The Neumann gap of an undecomino

· · · A · ·
· · · B · ·
· · C D E F
G H I J · ·
K · · · · ·

With ∂ψ/∂n = 0 on the boundary of these 11 unit squares, the continuum −∇² has λ₁ = 0. Bound λ₂. Where does the comparison with a graph lose?

Bounds are rounded outwards (lower ones down, upper ones up). Widths come from the printed bounds.

Let m be the mean of ψ on a square. Over adjacent pairs, Σ(m − m′)² ≤ ∫|∇ψ|², and the variance within the squares is at most ∫|∇ψ|²/π². Adding the variances between and within them gives 1/λ₂ ≤ 1/a + 1/π², where a is the gap of the squares' graph Laplacian.

Dropping IJ leaves a tree. Join every pair of squares by its path. By Cauchy–Schwarz, 11/a is at most the largest total length of the paths through one link.

link | smaller side | sizes | each side's summed distances to it | total length
CD | CGHIK | 5, 6 | 10, 7 | 5×6 + 6×10 + 5×7 = 125
CI | GHIK | 4, 7 | 6, 13 | 4×7 + 7×6 + 4×13 = 122
HI | GHK | 3, 8 | 3, 20 | 3×8 + 8×3 + 3×20 = 108
GH | GK | 2, 9 | 1, 28 | 2×9 + 9×1 + 2×28 = 83
BD | AB | 2, 9 | 1, 19 | 2×9 + 9×1 + 2×19 = 65
DE | EF | 2, 9 | 1, 19 | 2×9 + 9×1 + 2×19 = 65
GK | K | 1, 10 | 0, 37 | 10 + 37 = 47
AB | A | 1, 10 | 0, 28 | 10 + 28 = 38
EF | F | 1, 10 | 0, 28 | 10 + 28 = 38
DJ | J | 1, 10 | 0, 21 | 10 + 21 = 31

So a ≥ 11/125 and λ₂ ≥ 0.0872. The full Laplacian has the diagonal (1, 2, 2, 4, 2, 1, 2, 2, 3, 2, 1). With 0.169 taken off it, the pivots are 0.831, 0.628, 1.83, 1.69, 1.24, 0.024, 1.83, 1.28, −1.53, 19.8, 0.0028. Only I's is negative, so a > 0.169 and λ₂ ≥ 0.166. From above, try a bilinear ψ with these corner values:

  ·   ·   · −14 −14   ·   ·
  ·   ·   · −12 −12   ·   ·
  ·   ·  −1  −6 −10 −13 −15
 21  17   5  −2  −7 −13 −15
 23  19   8   0  −3   ·   ·
 23  24   ·   ·   ·   ·   ·

Summed from A to K, ∫|∇ψ|² = (24 + 136 + 370 + 196 + 144 + 24 + 120 + 832 + 376 + 154 + 76)/6 = 1226/3, ∫ψ² = (6096 + 3664 + 220 + 1504 + 4230 + 7068 + 14460 + 5818 + 460 + 400 + 17854)/36 = 30887/18 and ∫ψ = −3/4. Without its mean, ψ gives λ₂ ≤ 0.239. On triangles of diameter h, Crouzeix–Raviart elements with Liu's correction, and conforming linear ones, give these lower and upper bounds:

h | edges | lower | upper | width/upper | time
1 | 77 | 0.187 | 0.238 | 21% | 7 ms
1/2 | 286 | 0.199 | 0.219 | 9.1% | 10 ms
1/4 | 1100 | 0.2046 | 0.2122 | 3.6% | 20 ms
1/8 | 4312 | 0.2067 | 0.2097 | 1.4% | 0.1 s (also bounding λ₃ to λ₆)

Test each step on an accurate normalized trial state, of energy 0.2082 (uncertified). Its Σ(m − m′)² is 0.169, which is 81% of that energy. Its means carry 98.4% of the norm, and their Rayleigh quotient on the graph is 0.172, against a ≈ 0.170. The largest jumps in m are 0.23 at HI, 0.18 at GH, 0.13 at IJ and 0.12 at CD.